Spin conditions in density-matrix bounds: RhO⁺, (12e, 9o)

The bond length is set to 1.77 Å. H is the Coulomb Hamiltonian of 12 electrons in the 9 natural orbitals of a CASSCF/def2-SVP (core potential on Rh) solution, averaged equally over ⁵A₂ and ³A₂, with 6 inner orbitals (4 a₁, 1 b₁, 1 b₂) kept full. This finite model is defined by its integrals in double precision, and its lower bounds say nothing about the continuum.

Orbitals (C2v labels; main atomic weights; outer means beyond the valence shells):
1 (a₂): Rh 4dδ
2 (b₁), 3 (b₂): π; Rh 4d 60%, O 2p 40%
4 (a₁): σ; O 2p 63%, Rh 4d 35%
5 (a₁): Rh 4dδ
6 (b₁), 7 (b₂): π*; O 2p 60%, Rh 4d 40%
8 (a₁): σ*; Rh 4d 57%, O 2p 31%
9 (a₁): partly outer Rh sσ

The determinant Φ with occupations |222211110⟩ and unpaired spins up lies at −184.1111 hartree. E is H's lowest quintet eigenvalue, in millihartree (mEh) from there, and −E will be called the correlation energy. How much does each way of imposing the spin tighten the lower bound, and can the bounds order the quintet and the triplet of this H?

Energy bounds are rounded outwards (lower ones down, upper ones up). The gaps and percentages that follow come from the printed numbers.

⟨H⟩ is linear in the one- and two-electron density matrices (the moments), so its minimum under conditions that every state obeys is a lower bound, here certified in interval arithmetic. The minimizing moments are called the optimum. With annihilators a, occupations n = a†a and their total N, ⟨B†B⟩ ≥ 0 for any linear combination B of monomials aa (D), a†a† (Q) or a†a (G). For aaa (T1) or a†aa (T2), the three-electron terms cancel in ⟨B†B + BB†⟩ ≥ 0. T2′ is ⟨B†B + CC†⟩ ≥ 0, where C is of type a†aa and B adds single annihilators to it.

Full CI (260 ⁵A₂ functions) gives a state Ψ with the leading weights |222211110⟩ 0.877, |211212210⟩ 0.034, |212112120⟩ 0.019, |221111220⟩ 0.019, |212112111⟩ 0.0066, |221111211⟩ 0.0066 and occupations 1.994, 1.923, 1.923, 1.920, 1.006, 1.076, 1.076, 1.044, 0.038. Another quintet lies only about 1.5 mEh higher, so an optimum may resemble a mixture of states more than Ψ. Ψ proves E ≤ −125.209 and is numerically exact, so a lower bound's gap to that is its own slack. The lowest singlet (¹A₁, led by |222220200⟩ 0.373, |222222000⟩ 0.373) is at most −104.2, the lowest triplet (³A₂, led by |222221100⟩ 0.811, |211222200⟩ 0.030) is at most −124.866 and the lowest septet (⁷A₁, led by |122211111⟩ 0.743, |112212111⟩ 0.069) is at most 242.6.

With only ⟨X(N − 12)⟩ = 0, for X = 1 or a†a, every spin is admitted. ⟨X(S_z − 2)⟩ = 0 admits every S ≥ 2. ⟨S²⟩ = 6 on spin-averaged moments admits mixtures, such as 3/5 triplet and 2/5 septet (3/5×2 + 2/5×12 = 6). Those trial states give 3/5×(−124.866) + 2/5×242.6 ≈ 22.1, which is above E, so this mixture does no harm. One can also fix ⟨S²⟩ together with any S_z of the quintet. In the top component, S_z = 2, which is Ψ's and has 8 ↑ and 4 ↓ electrons, ⟨S₋S₊⟩ = 6 − 2×3 = 0, so ⟨XS₊⟩ = 0 as well.

Lower bounds on E, with gaps over the correlation energy (– was not run):
imposed | moments | DQG | DQG+T1 | DQG+T1+T2′ | seconds | ⟨S²⟩ at DQG
no spin | 498 | −166.5 (33%) | −160.8 (28%) | −139.10 (11%) | 0.7/1.5/8.9 | 3.64
S², averaged | 498 | −150.2 (20%) | −147.1 (17%) | −130.93 (4.6%) | 0.6/1.4/8.8 | 6.00
S_z = 2 alone | 1,279 | −138.57 (11%) | −131.84 (5.3%) | – | 3.6/6.6 | 6.00
S², S_z = 0 | 1,279 | −150.2 (20%) | −147.0 (17%) | – | 3.7/6.4 | 6.00
S², S_z = 1 | 1,279 | −147.8 (18%) | −145.5 (16%) | – | 3.3/6.6 | 6.00
S², S_z = 2, S₊ | 1,279 | −138.53 (11%) | −131.81 (5.3%) | −127.190 (1.6%) | 3.8/7.5/53 | 6.00

The top component closes 47% of the averaged DQG gap. In a true quintet, the projection theorem gives that component's n↑, n↓ = n/2 ± 1/3 ⟨s·S⟩ for an orbital with occupation n and spin s. At the DQG optima (uncertified):
orbital | n↑, n↓ in Ψ | top component | averaged n | averaged ⟨s·S⟩ | implied n↑, n↓
1 | 1.000, 0.994 | 1.000, 0.830 | 1.686 | 0.484 | 1.004, 0.682
2 | 1.000, 0.924 | 0.999, 0.897 | 1.889 | 0.142 | 0.992, 0.897
3 | 1.000, 0.924 | 0.999, 0.897 | 1.889 | 0.142 | 0.992, 0.897
4 | 0.982, 0.938 | 0.983, 0.916 | 1.906 | 0.081 | 0.980, 0.926
5 | 1.000, 0.007 | 1.000, 0.171 | 1.334 | 1.023 | 1.008, 0.326
6 | 1.000, 0.076 | 0.999, 0.101 | 1.087 | 1.348 | 0.993, 0.094
7 | 1.000, 0.076 | 0.999, 0.101 | 1.087 | 1.348 | 0.993, 0.094
8 | 0.993, 0.051 | 0.993, 0.076 | 1.061 | 1.401 | 0.998, 0.064
9 | 0.027, 0.011 | 0.028, 0.012 | 0.061 | 0.032 | 0.041, 0.020
No quintet has n₁↑ = 1.004 or n₅↑ = 1.008.

Even in the top component, the DQG optimum violates T1, for example on orbitals 1 [Rh 4dδ], 2, 3 [π], 5 [Rh 4dδ] and 6 [π*]. Take B₁ = a₃↓a₂↓a₁↓ and B₂ = a₆↓a₅↓a₂↓ (braces are anticommutators).
rounded mean of | Ψ | DQG
{B₁†, B₁} = n₁↓n₂↓n₃↓ + (1−n₁↓)(1−n₂↓)(1−n₃↓) = 1 − n₁↓ − n₂↓ − n₃↓ + n₁↓n₂↓ + n₁↓n₃↓ + n₂↓n₃↓ | 0.890 | 0.805
{B₂†, B₂} = n₂↓n₅↓n₆↓ + (1−n₂↓)(1−n₅↓)(1−n₆↓) | 0.003 | −0.003
{B₁†, B₂} = −[n₂↓ + (1−n₂↓)]a†₁↓a†₃↓a₆↓a₅↓ = −a†₁↓a†₃↓a₆↓a₅↓ | 0.045 | 0.091
The last column's −0.003 for B₂ is already impossible, and the cross term makes it worse. For B = B₁ − 6B₂, ⟨B†B + BB†⟩ = 0.805 − 36×0.003 − 12×0.091 = −0.395, against 0.458 in Ψ. Alone, this 2×2 block gives E ≥ −138.51, closing 0.2% of the gap.

There too, the DQG optimum violates T2, for example on orbitals 2, 3 [π], 4 [σ], 7 [π*] and 8 [σ*]. Take B₁ = a†₂↓a₈↓a₇↓ and B₂ = a†₂↓a₄↓a₃↓.
rounded mean of | Ψ | DQG
{B₁†, B₁} = (1−n₂↓)n₇↓n₈↓ + n₂↓(1−n₇↓)(1−n₈↓) = n₂↓ − n₂↓n₇↓ − n₂↓n₈↓ + n₇↓n₈↓ | 0.894 | 0.881
{B₂†, B₂} = (1−n₂↓)n₃↓n₄↓ + n₂↓(1−n₃↓)(1−n₄↓) | 0.034 | 0.023
{B₁†, B₂} = [(1−n₂↓) + n₂↓]a†₇↓a†₈↓a₄↓a₃↓ = a†₇↓a†₈↓a₄↓a₃↓ | 0.137 | 0.172
In the last column the cross term's size exceeds the Cauchy–Schwarz limit √(0.881×0.023) = 0.142. For B = B₁ − 4B₂, ⟨B†B + BB†⟩ = 0.881 + 16×0.023 − 8×0.172 = −0.127, against 0.342 in Ψ. Alone, this 2×2 block gives E ≥ −138.43, closing 0.8% of the gap.

With averaged moments, the DQG optimum violates T1, for example on orbitals 4 [σ], 5 [Rh 4dδ] and 9 [partly outer Rh sσ]. Take B₁ = a₉↑a₅↑a₄↓ and B₂ = a₉↑a₅↓a₄↑.
rounded mean of | averaged Ψ | DQG
{B₁†, B₁} = n₄↓n₅↑n₉↑ + (1−n₄↓)(1−n₅↑)(1−n₉↑) = 1 − n₄↓ − n₅↑ − n₉↑ + n₄↓n₅↑ + n₄↓n₉↑ + n₅↑n₉↑ | 0.020 | 0.011
{B₂†, B₂} = n₄↑n₅↓n₉↑ + (1−n₄↑)(1−n₅↓)(1−n₉↑) | 0.010 | −0.002
{B₁†, B₂} = [n₉↑ + (1−n₉↑)]a†₄↓a†₅↑a₅↓a₄↑ = a†₄↓a†₅↑a₅↓a₄↑ | 0.007 | 0.009
The last column's −0.002 for B₂ is already impossible, and the cross term makes it worse. For B = B₁ − B₂, ⟨B†B + BB†⟩ = 0.011 − 0.002 − 2×0.009 = −0.009, against 0.016 in the averaged Ψ.

The triplet is bounded with averaged moments and ⟨S²⟩ = 2. With the top component's bounds and the two trial energies, that encloses its height above the quintet.
conditions | triplet ≥ | at least | at most
DQG | −159.8 | −159.8 − (−125.209) = −34.591 | −124.866 − (−138.53) = 13.664
DQG+T1 | −157.2 | −157.2 − (−125.209) = −31.991 | −124.866 − (−131.81) = 6.944
DQG+T1+T2′ | −134.78 | −134.78 − (−125.209) = −9.571 | −124.866 − (−127.190) = 2.324
No rung decides the order.